Band bottom of a simple cubic array of antidots with space group Pn3̄m

A particle in the infinite continuum has H = −∇²/(4π²) + V. The cell is spanned by perpendicular vectors of length 1. With centres in fractional coordinates, V = 0.8 in balls of radius 0.23 centred at (0, 0, 0), (0, 1/2, 1/2), (1/2, 0, 1/2) and (1/2, 1/2, 0); V = 0.8 in balls of radius 0.11 centred at (1/4, 1/4, 1/4) and (3/4, 3/4, 3/4); and V = 0 elsewhere. Bound its least energy E₀.

Bounds are rounded outwards (lower ones down, upper ones up), and each term in a sum's upper bound is rounded up. Percentage widths come from the printed numbers.

The balls fill f = 4×(4π/3)×0.23³ ≈ 0.20386 and 2×(4π/3)×0.11³ ≈ 0.01115 of the cell. So ⟨V⟩ ≈ 0.172008, its variance is σ² ≈ 0.10802, and 0 ≤ E₀ ≤ 0.1721. Wave vectors are listed in the reciprocal basis, so exp(2πi G·r) is periodic for integers G = (h, j, l), and |G|² = h² + j² + l². The ground state is periodic, and every wave but the constant has kinetic energy t = |G|² ≥ 1. Temple's bound is ⟨V⟩ − σ²/(1 − ⟨V⟩) ≥ 0.041. Capping all those t at 1 lowers H to 1 + V minus the projector on the constant. So E is a lower bound if 1 + V − E is positive, with harmonic mean at least 1. At E = 0.1012 that mean is 1/(0.20386/1.6988 + 0.01115/1.6988 + 0.78499/0.8988) ≈ 1.00006.

The Fourier coefficients are V(G) = Σ V f F S, where F = 3(sin x − x cos x)/x³ at x = 2π|G| × radius, and S is the mean of exp(−2πi G·r) over the centres. Let w sum |V(G)|² over a set of equivalent G, so that by Parseval the w total σ². Among the first shells, it vanishes for (1, 0, 0), (2, 1, 0), (3, 0, 0) and (2, 2, 1). Off the constant, H ≥ t, so by the Schur complement any E below 1 with Σ w/(t − E) ≤ ⟨V⟩ − E is a lower bound. Try E = 0.1445, with F and w calculated from unrounded values:

G | count | t | x | F | S | w | w/(t − 0.1445) ≤
(1, 1, 0) | 12 | 2 | 2.04, 0.98 | 0.640, 0.908 | 0, −1 | 0.000787 | 0.00043
(1, 1, 1) | 8 | 3 | 2.50, 1.20 | 0.499, 0.864 | 1, 0 | 0.05288 | 0.01852
(2, 0, 0) | 6 | 4 | 2.89, 1.38 | 0.379, 0.822 | 1, −1 | 0.01778 | 0.00462
(2, 1, 1) | 24 | 6 | 3.54, 1.69 | 0.194, 0.741 | 0, 1 | 0.00105 | 0.00018
(2, 2, 0) | 12 | 8 | 4.09, 1.95 | 0.069, 0.666 | 1, 1 | 0.00358 | 0.00046

The remaining 0.03194, or 30% of σ², has t ≥ 10 and adds at most 0.00325. The total, 0.02746, is under ⟨V⟩ − E ≥ 0.02750, so E₀ ≥ 0.1445, which beats 0.1012.

Now keep all waves below t = Λ, and write [g] for a function's matrix in them. Schur's bound subtracts ([V²] − [V]²)/(Λ − E) from [V]. Capping the kinetic energy at Λ replaces [V] by [1/(Λ + V − E)]⁻¹ − Λ + E, since a positive g is at least [1/g]⁻¹. Either way, E is a lower bound if t plus that matrix has no eigenvalue below E.

waves | Λ | Ritz (upper) | Schur | capped | width/(⟨V⟩ − E₀) | time
1 | 1 | 0.173 | 0.057 | 0.101 | 336% | 5 ms
19 | 3 | 0.172 | 0.134 | 0.140 | 149% | 7 ms
57 | 6 | 0.1520 | 0.1462 | 0.1467 | 25% | 13 ms
147 | 11 | 0.1514 | 0.1486 | 0.1488 | 12% | 48 ms
389 | 21 | 0.15064 | 0.14984 | 0.14985 | 3.7% | 0.3 s
1021 | 40 | 0.15056 | 0.15020 | 0.15020 | 1.7% | 3.2 s

So 0.15020 ≤ E₀ ≤ 0.15056. The table's percentages take ⟨V⟩ − E₀ as 0.021448. From 147 waves on, the width falls about as Λ^−1.5. The Ritz state has kinetic energy 0.019, and 15% and 1.0% of its weight in the two sets of balls, which fill 20% and 1.1%.

Second-order perturbation theory has Σw/t ≈ 0.00039 + 0.01763 + 0.00445 + 0.00018 + 0.00045, plus at most 0.00320. Its energy, in [0.1457, 0.1490], is provably too low.

At other strengths:

V scaled by | ⟨V⟩ | capped, one wave | E₀ from 389 waves
−1 | −0.1720 | −0.3267 | [−0.19982, −0.19881]
0.25 | 0.0430 | 0.0369 | [0.04149, 0.04155]
1 | 0.1720 | 0.1012 | [0.14985, 0.15064]
4 | 0.6880 | 0.1707 | [0.4263, 0.4352]